Young-diagram inequalities for the SU(3) chain of linked tetrahedra

For each n ∈ ℤ, the sites aₙ, bₙ, cₙ and dₙ have three states (colours), P swaps two sites, and

H = Σₙ [2 [P(aₙ, bₙ) + P(aₙ, cₙ) + P(aₙ, dₙ) + P(bₙ, cₙ) + P(bₙ, dₙ) + P(cₙ, dₙ)] + P(dₙ, aₙ₊₁)].

Bound the ground-state energy per cell, e, in exact rationals.

Bounds and percentage ranges are rounded outwards (lower ends down, upper ends up), but values after ≈ are rounded to the nearest. The gap and percentages come from the printed bounds.

Averaged over n, let x = ⟨P(aₙ, bₙ) + P(aₙ, cₙ) + P(bₙ, dₙ) + P(cₙ, dₙ)⟩/4, y = ⟨P(aₙ, dₙ)⟩, z = ⟨P(bₙ, cₙ)⟩ and u = ⟨P(dₙ, aₙ₊₁)⟩, so that e = 8x + 2y + 2z + u. A block here is two groups of sites, with one coupling inside each and one between them. The sum P(A) of all swaps in a group equals Σ(column − row) over the boxes of its Young diagram, which has at most three rows and is written by row lengths. The swaps across are P(A; B) = P(A ∪ B) − P(A) − P(B), and α⊗β → γ gives the diagrams of A, B and A ∪ B. A block's lowest level, averaged over its images under the lattice's symmetries, is a linear inequality on the means, and a linear program combines these.

Single bonds give x ≥ −1, y ≥ −1, z ≥ −1 and u ≥ −1, so e ≥ −8 − 2 − 2 − 1 = −13. Such blocks of three gain nothing in x, y, z and u alone.

Blocks of four sites:
- P(a₁, b₁, c₁, d₁) is least in [211], at −1 − 2 + 1 = −2, so 4x + y + z ≥ −2 (the last optimum had −6).
Then e = 2(4x + y + z) + u ≥ −4 − 1 = −5. An optimal point is x = 0, y = −1, z = −1, u = −1. Such blocks of five or six gain nothing in x, y, z and u alone.

All two-group blocks of up to six among seven consecutive sites (ordered a₁, b₁, c₁, d₁, a₂, …), with 11 unknowns, stay at −5.

From above, take products of antisymmetrized blocks. A swap is −1 inside one, and between blocks its mean is the chance of equal colours. Periods of 1, 2 and 3 cells were searched.
- Single sites, repeated every cell: give colour 1 to a₁, colour 2 to b₁, d₁ and colour 3 to c₁. Then x = (3×0 + 1)/4 = 1/4, y = 0, z = 0 and u = 0, so e ≤ 2.
- Pairs, repeated every cell: antisymmetrize a₁b₁ in colours {1, 2} and c₁d₁ in colours {1, 3}. Then x = (−2×1 + 2×1/4)/4 = −3/8, y = 1/4, z = 1/4 and u = 1/4, so e ≤ −7/4 = −1.75.
- Up to three sites, repeated every two cells: antisymmetrize a₁b₁c₁ in a singlet, d₁a₂ in colours {1, 2} and b₂c₂d₂ in a singlet. Then x = (−4×1 + 4×1/3)/8 = −1/3, y = 1/3, z = −1 and u = (−1 + 1/3)/2 = −1/3, so e ≤ −13/3 ≈ −4.3333.

Numerically, weighted clusters of 9 sites certify e ≥ −4.473 (0.8 s for the best cluster tried), and a matrix-product state of bond dimension 32 certifies e ≤ −4.382 (3 s). The gap between the rational bounds −5 and −13/3 is 0.6667, about 7.6% of the best upper bound's depth below the infinite-temperature energy of 13/3. By the numerical bounds, the rational lower bound's own error is 79 to 93% of that gap.

The matrix-product state has x = −0.3395, y = 0.3814, z = −1.0000 and u = −0.4288 (uncertified). Its excess over −5 is the sum of each inequality's slack times its multiplier:

inequality | slack | multiplier | product
4x + y + z ≥ −2 | 0.0234 | 2 | 0.0468
u ≥ −1 | 0.5712 | 1 | 0.5712

These products, from the rounded means, add up to 0.6180.